The head of the 2 ← 0 band of ¹¹⁸Sn¹³C

For the ³Σ⁻ state of ¹¹⁸Sn¹³C, with electron spin ignored, let ρ = r/(2.112 Å) > 0 be the scaled bond length and z = 1 − 1/ρ. At rotational quantum number J, in cm⁻¹,

H_J = 0.3227(−d²/dρ² + J(J + 1)/ρ²) + V, V = 275600z² − 261000z³ − 249000z⁴ − 328000z⁵ + 7100000z⁶.

The constant B = 0.3227 belongs to the reduced mass 11.712 u. V was fitted to B3LYP/def2-TZVPP energies from 1.86 to 2.51 Å (rms error 2 cm⁻¹ about its unrounded minimum) and made to keep a single well outside that range; the rounded numbers define H_J.

Its eigenvalues are E(v, J), v = 0, 1, …. The R branch has lines R(J) = E(2, J + 1) − E(0, J). Find a J at which they stop rising and turn back, and prove it. All claims are about this model, not about experiment.

Bounds, including derived ones, are rounded outwards (lower ones down, upper ones up). Widths come from the rounded bounds, not all of which are printed.

An uncertified grid solution has rotational constants B₀ = 0.321677 and B₂ = 0.317563. With m = J + 1 the lines are then near 1175.99 + 0.63924m − 0.004114m², highest at J ≈ 76.7. The centrifugal term −4Dm³, with D = 0.3227²/275600 = 3.78×10⁻⁷, moves this to 73.6, and the grid's own lines peak at J = 73. A proof needs opposite signs for

R(73) − R(72) = E(2, 74) − E(2, 73) − E(0, 73) + E(0, 72),
R(74) − R(73) = E(2, 75) − E(2, 74) − E(0, 74) + E(0, 73).

Upper bounds alone decide neither. Sharp lower bounds up to v = 2 need a rough one on v = 3. Sturm's theorem gives V ≥ 217000z² on z < 1. This Kratzer potential has the exact levels 217000·(1 − g/n²), with g = 217000/0.3227 = 672451.193 and n = v + ½ + √(g + (J + ½)²). Hence E(3, 72) ≥ 3502.2 (n = 826.729885), E(3, 73) ≥ 3548 (n = 826.818555), E(3, 74) ≥ 3594.4 (n = 826.908430) and E(3, 75) ≥ 3641.4 (n = 826.999510).

At J = 74, the 3 functions ρ^(911 + k) exp(−900ρ), k = 0, 1, 2, have Ritz values θ = 2071.200, 2650.686, 3224.669, rounded up. The residuals (H − θᵢ)φᵢ of the Ritz vectors have the Gram matrix

G ≈ [70.646, −25.811, 25.052; −25.811, 279.64, −87.735; 25.052, −87.735, 684.95].

The distances to 3594.4 are d = 1523.2, 943.71, 369.73. Lehmann's lower bounds are the eigenvalues of the matrix form of Temple's formula,

θᵢδᵢⱼ − Gᵢⱼ/√(dᵢdⱼ) ≈ [2071.153, 0.022, −0.033; 0.022, 2650.389, 0.149; −0.033, 0.149, 3222.816],

namely E(0, 74) ≥ 2071.152, E(1, 74) ≥ 2650.388 and E(2, 74) ≥ 3222.815.

The table's first two rows take their upper bounds from ρ^911 to ρ^913, times exp(−900ρ), and each later row adds one power at either end. Widths of enclosures are relative to 2B = 0.6454, the spacing of lines near the band's origin. Bounds that are not printed are kept to 7 decimals. Lehmann's times leave out optimizing the Kratzer potential and the exponents.

lower bounds | width of E(0, 74) | width of E(2, 74) | R(73) − R(72) | R(74) − R(73) | time
Kratzer | 5210% | 22800% | [−181, 182] | [−181, 181] | 300 ms
Lehmann, 3 functions | 7.4% | 287% | [−1.9, 1.9] | [−2.0, 2.0] | 30 ms
Lehmann, 5 functions | 0.0027% | 275% | [−1.8, 1.8] | [−1.8, 1.8] | 20 ms
Lehmann, 7 functions | 6.2×10⁻⁵% | 0.24% | [0.0056, 0.0089] | [−0.0034, −0.0002] | 30 ms
Lehmann, 9 functions | 1.5×10⁻⁵% | 0.0088% | [0.00718, 0.00730] | [−0.00184, −0.00171] | 40 ms
Lehmann, 11 functions | 1.5×10⁻⁵% | 9.3×10⁻⁵% | [0.0072416, 0.0072430] | [−0.0017740, −0.0017726] | 40 ms

Both signs are first decided with 7 functions. The last row gives

J | E(0, J) | E(2, J + 1) | R(J)
72 | [1977.7883682, 1977.7883683] | [3177.8875003, 3177.8875009] | [1200.0991320, 1200.0991327]
73 | [2024.1645504, 2024.1645505] | [3224.2709248, 3224.2709254] | [1200.1063743, 1200.1063750]
74 | [2071.1595648, 2071.1595649] | [3271.2641659, 3271.2641665] | [1200.1046010, 1200.1046017]

So the R branch of ¹¹⁸Sn¹³C turns back at J = 73, about 24.1 cm⁻¹ above the band's origin. The rigid estimate 76.7 is 4 lines too late, and the corrected one, 73.6, is 1 line too late.

Gaps and ratios use the printed bounds unless stated. Intermediate decimals and uncertified values are each rounded from full precision.